Stretching zero-point energy of dichloro(ethyl)borane

Consider the 9 bonds of dichloro(ethyl)borane (SMILES CCB(Cl)Cl), with the dihedral Cl–B–C–C near 0°, leaving out all other motion: 1 is B–Cl (1.764 Å, a = 1.64 Å⁻¹); 2 is C–B (1.567 Å, a = 1.67 Å⁻¹); 3 is C–C (1.532 Å, a = 1.71 Å⁻¹); 4 is B–Cl (1.768 Å, a = 1.65 Å⁻¹); 5 and 6 are C–H (1.108 Å, a = 1.95 Å⁻¹); 7 and 8 are C–H (1.101 Å, a = 1.93 Å⁻¹); 9 is C–H (1.101 Å, a = 1.94 Å⁻¹). With Δrᵢ a bond's extension and aᵢ its Morse parameter, let xᵢ = aᵢΔrᵢ ∈ ℝ, pᵢ = −i∂/∂xᵢ and yᵢ = 1 − exp(−xᵢ). Wilson's kinetic matrix and B3LYP/def2-SVP force constants, rounded and without couplings under 0.4%, give symmetric matrices g and f. In cm⁻¹, H = p·gp + y·fy, with

p·gp = 5.41p₁² + 8.19p₂² + 8.22p₃² + 5.48p₄² + 68.9(p₅² + p₆²) + 67.5(p₇² + p₈²) + 68.2p₉² − 4.5p₁p₂ − 3.8(p₁p₄ + p₂p₃) − 4.2p₂p₄ − 2.6(p₂p₅ + p₂p₆) − 3.3(p₃p₅ + p₃p₆) − 3.4(p₃p₇ + p₃p₈ + p₃p₉) − 2.5p₅p₆ − 3.1p₇p₈ − 3.2(p₇p₉ + p₈p₉),
y·fy = 33200y₁² + 36000y₂² + 38800y₃² + 32600y₄² + 33500(y₅² + y₆²) + 35700(y₇² + y₈²) + 35200y₉² + 4100y₁y₂ + 7900y₁y₄ + 2500y₂y₃ + 4800y₂y₄ + 780(y₂y₅ + y₂y₆) − 320(y₂y₇ + y₂y₈) + 1200(y₃y₅ + y₃y₆) + 1100(y₃y₇ + y₃y₈ + y₃y₉) + 500y₅y₆ + 360y₇y₈ + 380(y₇y₉ + y₈y₉).

Bound its lowest eigenvalue E. All claims are about this model, not about experiment.

Bounds, including any figure marked "at least", are rounded outwards (lower ones down, upper ones up); within lower bounds, ε and d·η/2 are rounded up, and the bonds' energies down. The percentages below come from the printed numbers.

Uncoupled, each bond would be a Morse oscillator with energy √(gᵢᵢfᵢᵢ) − gᵢᵢ/4, in all 422.454 + 540.944 + 562.689 + 421.298 + 2·1502.035 + 2·1535.462 + 1532.350 = 9554.729. Since |2gᵢⱼpᵢpⱼ| ≤ ε(gᵢᵢpᵢ² + gⱼⱼpⱼ²) for ε = |gᵢⱼ|/√(gᵢᵢgⱼⱼ), and likewise for f, paying for the cross terms leaves the shares (0.312, 0.005, 0.41, 0.337, 0.856, 0.856, 0.88, 0.88, 0.88) of the gᵢᵢ and (0.819, 0.801, 0.887, 0.808, 0.963, 0.963, 0.968, 0.968, 0.973) of the fᵢᵢ. So E ≥ 213.81 + 34.35 + 339.72 + 220.09 + 2·1364.62 + 2·1417.88 + 1418.7 = 7791.67, and with one quantum in bond 2 the next level is at least 7860.31.

Completing a square with any vector field F(x) gives p·gp ≥ div F − F·g⁻¹F. Take F = N(y − η) for a matrix N with diagonal d, so that div F = Σdᵢ(1 − yᵢ), and put η = f⁻¹d/2. What remains is a quadratic form, and

E ≥ tr N − d·η/2 whenever f − Nᵀg⁻¹N ⪰ 0.

For N = diag(223.5, 240.4, 341.7, 230.4, 1432.8, 1432.8, 1478.9, 1478.9, 1477.3) that matrix has the pivots 18800, 23200, 22000, 15300, 2730, 2160, 2560, 1910, 3.90, and E ≥ 8336.7 − 77.33. The choice N = √(gf) makes the matrix vanish. Its trace is half the sum of the harmonic frequencies 542.3, 921.6, 1025.9, 1222.2, 3021.5, 3044.9, 3054.5, 3128.9, 3132.2, which before their rounding is at least 9547.02. It has d = (395.09, 514.91, 553.29, 395.05, 1518.45, 1518.45, 1551.57, 1551.57, 1548.63) and η = (0.00498, 0.00606, 0.00533, 0.00501, 0.0223, 0.0223, 0.0215, 0.0215, 0.0217), whose unrounded values give d·η/2 ≤ 88.99.

From above, take the product of exp(−bᵢ(1 − mᵢ)xᵢ + bᵢyᵢ), with b = (78.34, 66.3, 68.7, 77.13, 22.05, 22.05, 23, 23, 22.72) and means ⟨y⟩ = m = (0.00535, 0.0064, 0.00546, 0.00536, 0.0223, 0.0223, 0.0215, 0.0215, 0.0217). Its energy is 4733.98 (kinetic) + 4733.60 (variances) + 89.62 (m·fm). Ritz's method multiplies it by polynomials in y. Each distance below is to the best opposite bound, 9458.03 or 9458.60, relative to the anharmonic correction 88.99.

method | bound | distance | time
N diagonal | ≥ 8259.37 | 1350% | 70 ms
N on bonds that meet (39 entries) | ≥ 9441.7 | 19% | 80 ms
N full (81 entries) | ≥ 9458.03 | 0.64% | 40 ms
degree 0 (1 function) | ≤ 9557.3 | 112% | 70 ms
degree 2 (55 functions) | ≤ 9470.2 | 14% | 80 ms
degree 4 (715 functions) | ≤ 9460.1 | 2.3% | 100 ms
degree 6 (5005 functions) | ≤ 9458.60 | 0.64% | 600 ms

Temple's inequality cannot start, since 7860.31 is 1600 below the trial energy. So 9458.03 ≤ E ≤ 9458.60 for dichloro(ethyl)borane, and the uncoupled value is too high by at least 96.

Forcing some entries of N to zero, and maximizing its trace again, shows what the 5 kinds of pair with the largest |NᵢⱼNⱼᵢ| are worth; the loss is the fall in the lower bound. Couplings are relative to the geometric mean of the diagonal, and the correlation of the y's is the Ritz state's.

pairs | bonds | in g | in f | correlation | loss
(1,2) | B–Cl, C–B | −0.338 | 0.059 | −0.214 | 150
(2,4) | C–B, B–Cl | −0.313 | 0.070 | −0.207 | 140
(1,4) | B–Cl, B–Cl | −0.349 | 0.120 | −0.261 | 120
(2,3) | C–B, C–C | −0.232 | 0.033 | −0.141 | 97
(3,7) (3,8) | C–C, C–H | −0.072 | 0.015 | −0.039 | 69

For other masses, recalculate the full N, and the Ritz value at degree 6 with b and m adapted to the new g. A deuteron on bond 5 makes g₅₅ = 37.12 and 9059.85 ≤ E ≤ 9060.44. A deuteron on bond 7 makes g₇₇ = 36.37 and 9051.59 ≤ E ≤ 9052.17. A deuteron on bond 9 makes g₉₉ = 36.75 and 9052.48 ≤ E ≤ 9053.06. In this model deuterium therefore prefers bond 7 (C–H), by at least 0.31 cm⁻¹.

Gaps and ratios use the printed bounds unless stated. Intermediate decimals and uncertified values are each rounded from full precision. The final lower bound is that of the full N, kept to eight decimals.